The ground-state spin of Fe₈ as a butterfly with four outer sites

All 8 sites are Fe³⁺ (s = 5/2). H = Σ J Sᵢ·Sⱼ over 13 bonds (model values, cm⁻¹):
J = 100 on 1–3, 1–4, 2–3, 2–4
J = 30 on 3–5, 3–7, 4–6, 4–8
J = 20 on 1–5, 1–6, 2–7, 2–8
J = 10 on 1–2
Without diagonalizing, which total spin from 0 to 20 has the least energy E(S)? M is the total Sᶻ.

Bounds are rounded outwards (lower ones down, upper ones up). Differences and the percentage come from the printed bounds.

Lieb–Mattis fails on the loop 1–2–3–1, with its 3 antiferromagnetic bonds. A best collinear state turns 3, 4 down and frustrates 1–2, 1–5, 1–6, 2–7, 2–8, for an energy −3812.5 + 2×562.5 = −2687.5 and |M| = 10.

S(A) sums the spins on the sites A, and a ⊗ b → c gives the sizes of two spins and of their sum. In a coupled state Sᵢ acts as gᵢS(A) (projection theorem), with g = 1 at first. Joining A to B adds the energy K times the product S(A)·S(B), where K = Σ J gᵢgⱼ over the bonds between them:
  Align S(1,2) to 5: g = 1/2, inner bonds 10×6.25 = 62.5.
  Align S(3,4) to 5: g = 1/2.
  Align S(5,6,7,8) to 10: g = 1/4.
  S(1,2) with S(3,4), 5 ⊗ 5 → 1: product (2 − 30 − 30)/2 = −29, K = 4×100×(1/2)×(1/2) = 100, energy −2900; g scales by 1/2 and 1/2.
  S(1,2,3,4) with S(5,6,7,8), 1 ⊗ 10 → 9: product (90 − 2 − 110)/2 = −11, K = 4×20×(1/4)×(1/4) + 4×30×(1/4)×(1/4) = 12.5, energy −137.5.
So min E ≤ 62.5 − 2900 − 137.5 = −2975, with S = 9. A matrix-product state certifies E(10) ≤ −3101.6. Any sector with a lower bound above that is out.

Split H − 280M into solvable pieces, whose minima add up to a lower bound. M′ is a piece's own M:
  −10 S₁·S₂ is least at 5/2 ⊗ 5/2 → 5: 10×(−6.25) = −62.5
  10 S₃·S(5,7) − 35M′ is least at 5/2 ⊗ 5 → 5/2: 10×(−15) − 35×(5/2) = −237.5; likewise S₄·S(6,8)
  5 S(1,2,3)² − 35M′ is least at spin 5/2: 5×8.75 − 35×(5/2) = −43.75; likewise S(1,2,4)²
  10 S(1,3,5)² − 70M′ is least at spin 5/2: 10×8.75 − 70×(5/2) = −87.5; likewise S(1,4,6)², S(2,3,7)² and S(2,4,8)²
  70 S(1,2)·S(3,4) − 70M′ is least at 5 ⊗ 5 → 0: 70×(−30) − 70×0 = −2100
Bonds in several pieces get their full J: 2×10 − 10 = 10 on 1–2; 70 + 20 + 10 = 100 on 1–3; 20 + 10 = 30 on 3–5 (and bonds equivalent by symmetry). The pieces' fields total 3×70 + 2×35 = 280 on 1, 2, 3, 4; 70 + 35 = 105 on 5, 6, 7, 8. The field missing on single spins costs at most 4×175×(5/2) = 1750. Subtract the squares' s(s+1) terms, 1312.5. The sum is −62.5 − 2×237.5 − 2×43.75 − 4×87.5 − 2100 − 1750 − 1312.5 = −6137.5, so at M = S, E(S) ≥ −6137.5 + 280S. That reaches −3101.6 at S ≈ 10.84, and excludes S ≥ 11.

A moment bound minimizes ⟨H⟩ requiring only ⟨O†O⟩ ≥ 0 for spin polynomials O of a given degree (at degree 3, scalars and vectors on connected sites), and that S² acts as S(S+1) in the moments used. Optimality adds two facts about a sector's lowest state: ⟨[H, Sᵢ·Sⱼ×Sₖ]⟩ = 0, and ⟨[O, [H, O]]⟩ ≥ 0 for O = Σ c Sᵢ·Sⱼ. Certified bounds on E(S) (costs are for S = 10), with a dash where one wasn't run:
S | multiplets | degree 1 (10 moments, <0.1 s) ≥ | degree 2 (128, 0.2 s) ≥ | + optimality (128, 0.4 s) ≥ | + degree 3 (645, 2 s) ≥ | trial ≤
0 | 2666 | −3560.3 | −3052.2 | – | – | –
1 | 7700 | −3596.0 | −3057.8 | – | – | –
2 | 11,900 | −3619.8 | −3064.9 | – | – | –
3 | 14,875 | −3641.3 | −3072.3 | – | – | –
4 | 16,429 | −3661.1 | −3079.5 | – | – | –
5 | 16,576 | −3679.2 | −3086.2 | – | – | –
6 | 15,520 | −3695.8 | −3092.3 | – | – | –
7 | 13,600 | −3711.0 | −3097.5 | – | – | –
8 | 11,200 | −3724.9 | −3102.0 | −3100.7 | – | –
9 | 8680 | −3737.6 | −3105.6 | −3104.8 | −3096.5 | −3095.2
10 | 6328 | −3749.0 | −3107.6 | −3106.6 | −3101.9 | −3101.6
11 | 4333 | −3759.3 | −2811.6 | −2810.6 | −2801.9 | −2801.3
The spins not listed are already excluded.

Degree 1 removes none; degree 2 removes S = 0 to 7; optimality removes S = 8; degree 3 removes S = 9. E(10) is enclosed to 0.3 cm⁻¹ (0.0097% of 3101.6). So the ground state has S = 10, as the collinear state suggests. The lowest level of another spin lies between −3100.7 + 3101.6 = 0.9 and −3095.2 + 3101.9 = 6.7 cm⁻¹ higher.

Uncertified mean ⟨Sᶻᵢ⟩ at M = S = 10 in the last relaxation (trial state in brackets): 1.90 (1.90) on {1,2}, −1.86 (−1.86) on {3,4}, 2.48 (2.48) on {5,6,7,8}.